The order of the low levels of He₂H³⁺ (line with spacings R and 3R/2, R = 1.25 bohr)

Two electrons move in the continuum around fixed nuclei: He(1), H and He(2) lie on a line in that order, with spacings R and 3R/2, where R = 1.25. In atomic units Ĥ = h₁ + h₂ + 1/r₁₂, with h = −∇²/2 − 2/r_He(1) − 1/r_H − 2/r_He(2). Energies omit the nuclear repulsion, 2/1.25 + 2/1.875 + 4/3.125 ≈ 3.947. The point group is C∞v, of whose rotations about the z axis only multiples of 45° are used to sort the states. Levels are numbered 1¹Σ⁺, 2¹Σ⁺, … in each sector. How much of their order can be proved?

Bounds are rounded outwards (lower ones down, upper ones up). Gaps come from the printed numbers.

The states of h below −0.566 are counted by the eigenvalues above 1 of its Birman–Schwinger kernel. Expanding that in 1950 Sturmians, with a bound on the rest, shows that eigenvalue number 32 is at most 0.976, so there are only 31: 11×σ + 6×π + 3×δ + φ. Gaussian orbitals |i⟩ approximate those, and 3×π + 5×σ + δ more allow for correlation. Bounds on their residuals prove h ≥ Σ eᵢ|i⟩⟨i| − 0.566(1 − P), where P projects on all 44. These are the main ones used below, with their radius about the centre of charge, their mean inverse distance from each kind of centre (which shows where they sit) and their e:

orbital | √⟨r²⟩ | ⟨1/r_He(1)⟩ | ⟨1/r_H⟩ | ⟨1/r_He(2)⟩ | e
1σ | 1.50 | 1.77 | 1.00 | 0.42 | −3.549
2σ | 1.73 | 0.48 | 0.59 | 1.85 | −3.200
3σ | 1.51 | 0.90 | 1.17 | 0.71 | −2.221
1π | 2.00 | 0.55 | 0.63 | 0.45 | −1.737
4σ | 2.8 | 0.51 | 0.51 | 0.36 | −1.421

Without repulsion a configuration has its bare energy, the sum of its e. A state with an electron outside P is only known to lie above −3.549 − 0.566 = −4.115, a ceiling on every bound from these orbitals. Bazley's projection restores part of the repulsion: by Cauchy–Schwarz, 1/r₁₂ is at least the operator that is (Q r₁₂ Q)⁻¹ on a set Q of configurations and 0 elsewhere, so that replacement lowers every level. Here Q holds all 1936 products, and the true Ĥ in the same space gives upper bounds (28 s). Each gap is relative to the level's distance below the one-electron ion at −3.547.

level | leading configuration (uncertified) | its bare energy | lower | upper | gap
1¹Σ⁺ | 1σ 2σ 63% | −3.549 − 3.200 = −6.749 | −6.422 | −6.411 | 0.38%
1³Σ⁺ | 1σ 2σ 99% | −3.549 − 3.200 = −6.749 | −6.381 | −6.374 | 0.25%
2¹Σ⁺ | (1σ)² 63% | −3.549 − 3.549 = −7.098 | −6.011 | −5.949 | 2.6%
3¹Σ⁺ | (2σ)² 80% | −3.200 − 3.200 = −6.400 | −5.468 | −5.411 | 3.1%
2³Σ⁺ | 1σ 3σ 97% | −3.549 − 2.221 = −5.770 | −5.203 | −5.190 | 0.79%
4¹Σ⁺ | 1σ 3σ 85% | −3.549 − 2.221 = −5.770 | −4.975 | −4.916 | 4.3%
3³Σ⁺ | 2σ 3σ 98% | −3.200 − 2.221 = −5.421 | −4.936 | −4.923 | 0.94%
1³Π | 1σ 1π 91% | −3.549 − 1.737 = −5.286 | −4.826 | −4.819 | 0.55%
1¹Π | 1σ 1π 84% | −3.549 − 1.737 = −5.286 | −4.791 | −4.780 | 0.89%
5¹Σ⁺ | 2σ 3σ 81% | −3.200 − 2.221 = −5.421 | −4.755 | −4.699 | 4.9%
4³Σ⁺ | 1σ 4σ 73% | −3.549 − 1.421 = −4.970 | −4.597 | −4.590 | 0.67%

The same calculation puts every other level at −4.582 or above, so exactly 5·1 + 1·2 + 4·3 + 1·6 = 25 states lie lower, counting each level's spin and spatial degeneracy. The proved order is 1¹Σ⁺ < 1³Σ⁺ < 2¹Σ⁺ < 3¹Σ⁺ < 2³Σ⁺ < {4¹Σ⁺, 3³Σ⁺} < 1³Π < 1¹Π < 5¹Σ⁺ < 4³Σ⁺, with overlapping enclosures in braces. Repulsion puts 1³Σ⁺ below 2¹Σ⁺, although 1σ 2σ starts 0.349 above (1σ)².

Separate Temple–Lehmann bounds with correlated Gaussians narrow 1¹Σ⁺ to [−6.412459, −6.412415], 1³Σ⁺ to [−6.3746416, −6.3746241], 2¹Σ⁺ to [−5.95546, −5.95534], 3¹Σ⁺ to [−5.41700, −5.41679] and 1³Π to [−4.82119, −4.82010].

Where one configuration makes up at least half of both a triplet and a singlet of the same symmetry, the best of these enclosures test Hund's rule. The means are those of the pure configuration in each spin:

configuration | levels | ⟨r₁₂⟩ | ⟨1/r₁₂⟩ | singlet − triplet | lower level
1σ 2σ | 1³Σ⁺, 1¹Σ⁺ | 2.87, 2.46 | 0.380, 0.580 | [−0.0378349, −0.0377734] | singlet
1σ 3σ | 2³Σ⁺, 4¹Σ⁺ | 1.96, 1.66 | 0.600, 0.919 | [0.215, 0.287] | triplet
2σ 3σ | 3³Σ⁺, 5¹Σ⁺ | 2.38, 1.98 | 0.507, 0.730 | [0.168, 0.237] | triplet
1σ 1π | 1³Π, 1¹Π | 2.31, 2.14 | 0.512, 0.607 | [0.02910, 0.04119] | triplet